A ladder of bounds on the lowest ¹Σ⁺, ³Σ⁺ and ³Π levels of Li₂He⁶⁺ (line with spacings R and 3R/2, R = 1 bohr)

Two electrons move in the continuum around fixed nuclei: Li(1), Li(2) and He lie on a line in that order, with spacings R and 3R/2, where R = 1. In atomic units Ĥ = h₁ + h₂ + 1/r₁₂, with h = −∇²/2 − 3/r_Li(1) − 3/r_Li(2) − 2/r_He. Energies omit the nuclear repulsion, 9/1 + 6/1.5 + 6/2.5 = 15.4. The point group is C∞v, of whose rotations about the z axis only multiples of 45° are used to sort the states. In each of the sectors ¹Σ⁺ (totally symmetric), ³Σ⁺ and ³Π (transforming like x), the levels are E₀ ≤ E₁ ≤ …, with each multiplet counted once. Enclose E₀.

Bounds are rounded outwards (lower ones and ρ down, upper ones up). Percentage gaps come from the printed numbers.

The simplest bound unites the centres. With the hydrogen-like g_A = −∇²/2 − 8/r_A, h = (3/8)g_Li(1) + (3/8)g_Li(2) + (1/4)g_He, so dropping the repulsion and filling each g's shells gives at least −64 for singlets (1s²) and −40 for triplets (1s 2s). The states of h below −2.3 are counted by the eigenvalues above 1 of its Birman–Schwinger kernel. Expanding that in 1518 Sturmians, with a bound on the rest, shows that eigenvalue number 16 is at most 0.964, so there are only 15: 7×σ + 3×π + δ. Gaussian orbitals |i⟩ approximate those, and 2×π + 4×σ more allow for correlation. Bounds on their residuals prove h ≥ Σ eᵢ|i⟩⟨i| − 2.3(1 − P), where P projects on all 23. These are the main ones used below, with their radius about the centre of charge, their mean inverse distance from each kind of centre (which shows where they sit) and their e:

orbital | √⟨r²⟩ | ⟨1/r_Li(1)⟩ | ⟨1/r_Li(2)⟩ | ⟨1/r_He⟩ | e
1σ | 0.739 | 1.78 | 2.38 | 0.56 | −9.281
2σ | 0.977 | 2.37 | 1.83 | 0.55 | −7.405
3σ | 1.50 | 0.52 | 0.87 | 1.99 | −5.195
1π | 1.22 | 0.92 | 1.05 | 0.53 | −4.471
4σ | 1.7 | 0.78 | 0.83 | 0.59 | −3.621
2π | 1.7 | 0.70 | 0.71 | 0.65 | −3.186
3π | 2.4 | 0.53 | 0.63 | 0.45 | −2.466

¹Σ⁺ has 11·12/2 (σ⊗σ) + 5·6/2 (π⊗π) + 1·2/2 (δ⊗δ) = 82 configurations. ³Σ⁺ has 11·10/2 (σ⊗σ) + 5·4/2 (π⊗π) = 65 configurations. ³Π has 11·5 (σ⊗π) + 5·1 (π⊗δ) = 60 configurations. Without repulsion a configuration has its bare energy, the sum of its e. A state with an electron outside P is only known to lie above −9.281 − 2.3 = −11.581, a ceiling on every bound from these orbitals. Bazley's projection restores part of the repulsion: by Cauchy–Schwarz, 1/r₁₂ is at least the operator that is (Q r₁₂ Q)⁻¹ on a set Q of configurations and 0 elsewhere, so that replacement lowers every level.

Alone in Q, a configuration is lifted by 1/⟨r₁₂⟩, which is less than its true ⟨1/r₁₂⟩, while the others stay at their bare energies. The lowest few are:

sector | configuration | bare | ⟨r₁₂⟩ | bare + 1/⟨r₁₂⟩ | ⟨1/r₁₂⟩
¹Σ⁺ | (1σ)² | −9.281 − 9.281 = −18.562 | 0.8247 | −17.35 | 1.63
¹Σ⁺ | 1σ 2σ | −9.281 − 7.405 = −16.686 | 0.7157 | −15.29 | 1.92
¹Σ⁺ | (2σ)² | −7.405 − 7.405 = −14.810 | 1.005 | −13.81 | 1.48
¹Σ⁺ | 1σ 3σ | −9.281 − 5.195 = −14.476 | 1.797 | −13.92 | 0.721
³Σ⁺ | 1σ 2σ | −9.281 − 7.405 = −16.686 | 1.181 | −15.84 | 0.957
³Σ⁺ | 1σ 3σ | −9.281 − 5.195 = −14.476 | 1.818 | −13.93 | 0.632
³Σ⁺ | 1σ 4σ | −9.281 − 3.621 = −12.902 | 1.662 | −12.30 | 0.695
³Σ⁺ | 2σ 3σ | −7.405 − 5.195 = −12.600 | 2.054 | −12.11 | 0.580
³Π | 1σ 1π | −9.281 − 4.471 = −13.752 | 1.313 | −12.99 | 0.892
³Π | 1σ 2π | −9.281 − 3.186 = −12.467 | 1.757 | −11.90 | 0.674
³Π | 2σ 1π | −7.405 − 4.471 = −11.876 | 1.358 | −11.14 | 0.867
³Π | 1σ 3π | −9.281 − 2.466 = −11.747 | 2.274 | −11.31 | 0.553

With Q made of all configurations of the lowest orbitals (9.4 s in all), each sector's first two levels are bounded as follows:

orbitals | size of Q in ¹Σ⁺ | E₀ ≥ | E₁ ≥ | size of Q in ³Σ⁺ | E₀ ≥ | E₁ ≥ | size of Q in ³Π | E₀ ≥ | E₁ ≥
1 | 1 | −17.350 | −16.686 | 0 | −16.686 | −14.476 | 0 | −13.752 | −12.467
2 | 3 | −17.289 | −15.274 | 1 | −15.840 | −14.476 | 0 | −13.752 | −12.467
3 | 6 | −17.276 | −15.260 | 3 | −15.829 | −13.907 | 0 | −13.752 | −12.467
5 | 7 | −17.267 | −15.260 | 3 | −15.829 | −13.907 | 3 | −12.988 | −12.467
8 | 13 | −17.244 | −15.245 | 7 | −15.822 | −13.905 | 8 | −12.971 | −11.892
15 | 35 | −17.229 | −15.200 | 24 | −15.801 | −13.885 | 24 | −12.949 | −11.887
19 | 56 | −17.188 | −15.152 | 42 | −15.778 | −13.881 | 40 | −12.934 | −11.863
23 | 82 | −17.152 | −15.070 | 65 | −15.763 | −13.873 | 60 | −12.915 | −11.859

For a normalized ψ of K symmetrized correlated Gaussians, λ = ⟨Ĥ⟩ is an upper bound and r = (Ĥ − λ)ψ is the residual. If λ < ρ ≤ E₁, then (Ĥ − E₀)(Ĥ − ρ) ≥ 0, which gives Temple's E₀ ≥ λ − ‖r‖²/(ρ − λ). Even with half its kinetic energy, h is certified to stay above −14.7. So with T the electrons' kinetic energy and any s > 0, Ĥ + c ≥ (T + s)/2 for c = 29.4 + s/2. Dividing the product by Ĥ + c discounts the residual's short wavelengths, and gives the weighted bound E₀ ≥ λ − μ(ρ + c)/(ρ − λ) for a certified μ ≥ 2⟨r|(T + s)⁻¹|r⟩. Both norms are rounded up far enough to cover the rounding of λ.

¹Σ⁺ has ρ = −15.07, s = 5 and c = 31.9:

K | λ | ‖r‖² | μ | Temple's bound | weighted bound | seconds
4 | −16.771 | 39.3 | 0.491 | −39.9 | −21.630 | 0.1
8 | −16.971 | 28.5 | 0.180 | −32.0 | −18.565 | 0.2
16 | −17.038 | 15.7 | 0.0436 | −25.02 | −17.411 | 0.5
32 | −17.0553 | 8.41 | 0.00803 | −21.30 | −17.1234 | 1
64 | −17.05825 | 3.80 | 0.00109 | −18.97 | −17.06748 | 2.7
128 | −17.058639 | 1.34 | 8.87×10⁻⁵ | −17.733 | −17.059390 | 8.2
256 | −17.0586679 | 0.554 | 9.73×10⁻⁶ | −17.338 | −17.0587503 | 29

In the last row ρ − λ = 1.9886679, so the weighted bound subtracts 9.73×10⁻⁶·16.83/1.9886679 ≤ 0.0000824.

³Σ⁺ has ρ = −13.873, s = 5 and c = 31.9:

K | λ | ‖r‖² | μ | Temple's bound | weighted bound | seconds
4 | −15.505 | 42.8 | 0.390 | −41.8 | −19.813 | 0.09
8 | −15.659 | 32.9 | 0.142 | −34.1 | −17.093 | 0.2
16 | −15.715 | 19.8 | 0.0374 | −26.5 | −16.082 | 0.5
32 | −15.7295 | 9.16 | 0.00766 | −20.67 | −15.8039 | 1
64 | −15.73243 | 3.41 | 0.000899 | −17.57 | −15.74115 | 2.6
128 | −15.732760 | 1.41 | 7.87×10⁻⁵ | −16.491 | −15.733523 | 7.9
256 | −15.7327868 | 0.551 | 6.85×10⁻⁶ | −16.030 | −15.7328532 | 29

In the last row ρ − λ = 1.8597868, so the weighted bound subtracts 6.85×10⁻⁶·18.027/1.8597868 ≤ 0.0000664.

³Π has ρ = −11.859, s = 5 and c = 31.9 (its Gaussians also reach ³Φ, which Bazley's bound puts above −11.581):

K | λ | ‖r‖² | μ | Temple's bound | weighted bound | seconds
4 | −12.705 | 21.3 | 0.287 | −37.9 | −19.504 | 0.1
8 | −12.821 | 14.7 | 0.0984 | −28.2 | −14.871 | 0.3
16 | −12.869 | 8.90 | 0.0326 | −21.69 | −13.516 | 0.7
32 | −12.884 | 4.93 | 0.00616 | −17.70 | −13.005 | 1.7
64 | −12.8870 | 2.61 | 0.00121 | −15.43 | −12.9106 | 4.2
128 | −12.88753 | 1.02 | 0.000210 | −13.880 | −12.89163 | 13
256 | −12.887599 | 0.481 | 4.75×10⁻⁵ | −13.356 | −12.888525 | 46

In the last row ρ − λ = 1.028599, so the weighted bound subtracts 4.75×10⁻⁵·20.041/1.028599 ≤ 0.000926.

Here are the lower bounds together. In brackets is each one's gap to the best upper bound, relative to the ionization energy (the ion's ground energy, from a separate trial function, less this level's upper bound: −9.273 + 17.058 = 7.785 for ¹Σ⁺, −9.273 + 15.732 = 6.459 for ³Σ⁺, −9.273 + 12.887 = 3.614 for ³Π).

method | ¹Σ⁺ | ³Σ⁺ | ³Π
united centres | −64 (603%) | −40 (376%) | −40 (750%)
bare | −18.562 (19%) | −16.686 (15%) | −13.752 (24%)
Bazley, one configuration | −17.350 (3.7%) | −15.840 (1.7%) | −12.991 (2.9%)
Bazley, 23 orbitals | −17.152 (1.2%) | −15.763 (0.47%) | −12.915 (0.76%)
Temple | −17.338 (3.6%) | −16.030 (4.6%) | −13.356 (13%)
weighted | −17.0587503 (0.0011%) | −15.7328532 (0.0010%) | −12.888525 (0.026%)
E₀ ∈ | [−17.0587503, −17.0586679] | [−15.7328532, −15.7327868] | [−12.888525, −12.887599]

³Σ⁺ − ¹Σ⁺ is in [1.3258147, 1.3259635], and the first row whose bound on ³Σ⁺ proves that order is "bare". ³Π − ¹Σ⁺ is in [4.1701429, 4.1711513], and the first row whose bound on ³Π proves that order is "bare". Adding 15.4 for the centres puts ¹Σ⁺ above −1.659, at least 7.341 above separated ground-state Li²⁺ + Li²⁺ + He²⁺ (−9/2 − 9/2 = −9). Adding 15.4 for the centres puts ³Σ⁺ above −0.333, at least 8.667 above separated ground-state Li²⁺ + Li²⁺ + He²⁺. The lowest triplet is ³Σ⁺, as the same methods give ³Π ≥ −12.888525 and at least −11.581 in every other sector. The last trial functions have these means, which are not bounds (Σ runs over the electrons, and equivalent centres are averaged):

state | kinetic energy | r₁₂ | 1/r₁₂ | Σ1/r_Li(1) | Σ1/r_Li(2) | Σ1/r_He
¹Σ⁺ | 8.077 | 0.943 | 1.367 | 3.697 | 4.402 | 1.102
³Σ⁺ | 10.221 | 1.23 | 0.919 | 4.092 | 4.117 | 1.123
³Π | 6.324 | 1.43 | 0.819 | 2.670 | 3.285 | 1.084